Four-photon Rabi model: can a converged truncation be trusted?

A doublet (σz = ±1, σ₊ = σ₋† = |↑⟩⟨↓|) couples to an untruncated oscillator a. In units of a's quantum,
H = a†a + 1.5σz + 0.02(a⁴ + a†⁴)(σ₊ + σ₋).
Among the states that H connects to |0,↓⟩ (no quanta), the lowest level seems to settle when a few are kept. Is that plateau the sector's ground energy?

Bounds are rounded outwards (lower ones down, upper ones up).

a⁴σ₊ annihilates |0,↓⟩, and a†⁴σ₊ and a†⁴σ₋ alternately generate |0,↓⟩, |4,↑⟩, |8,↓⟩, |12,↑⟩, |16,↓⟩, …. In this chain d(n) = ⟨n|H|n⟩ and β(n) = ⟨n−1|H|n⟩², counting sites from 0.
|8j,↓⟩: d(2j) = 8j − 1.5, β(2j) = 0.0004(8j)(8j−1)(8j−2)(8j−3).
|8j+4,↑⟩: d(2j+1) = (8j+4) + 1.5 = 8j + 5.5, β(2j+1) = 0.0004(8j+4)(8j+3)(8j+2)(8j+1).
Thus d = −1.5, 5.5, 6.5, 13.5, 14.5, 21.5, 22.5, 29.5, … and β = 0, 0.0096, 0.672, 4.752, 17.472, 46.512, 102.0096, 196.56, ….

Cut after sites 1, 2, 3, 4, 6 and 8, the chain gives the upper bounds −1.50137115, −1.50138780, −1.50138849, −1.50138855, −1.50138856 and −1.50138857.

Further along, a flat wave of alternating sign has about this energy:
n | (d(n) + d(n+1))/2 | β(n+1) | β(n+2) | mean d minus both √β
2 | 10 | 4.752 | 17.472 | 3.64
4 | 18 | 46.512 | 102.0096 | 1.08
10 | 42 | 1303.2096 | 1867.968 | −37.3
20 | 82 | 18523.2096 | 22386.144 | −204
40 | 162 | 278889.6096 | 307381.536 | −921

Far out, d grows as 8j and √β as 1.28j². Put the amplitudes 1, −1, … on the 2 sites from n = 2j, which have one link between them. The energy is (Σd − 2Σ√β)/2:
j | Σd | Σ√β ≥ | energy ≤
1 | 20 | 2.17 | 7.9
5 | 84 | 36.09 | 6.0
10 | 164 | 136.09 | −54.0
20 | 324 | 528.09 | −366.0
100 | 1604 | 12880.09 | −12078.0
Its leading term is (0 − 2·1.28/2)j² ≈ −1.28j², which tends to −∞. So H has no lower bound in this sector, and −1.50138857 is not a ground-state energy.

Longer cuts take the bound from −1.50138857 after site 8 to −5.95 after site 10 and −115 after site 20.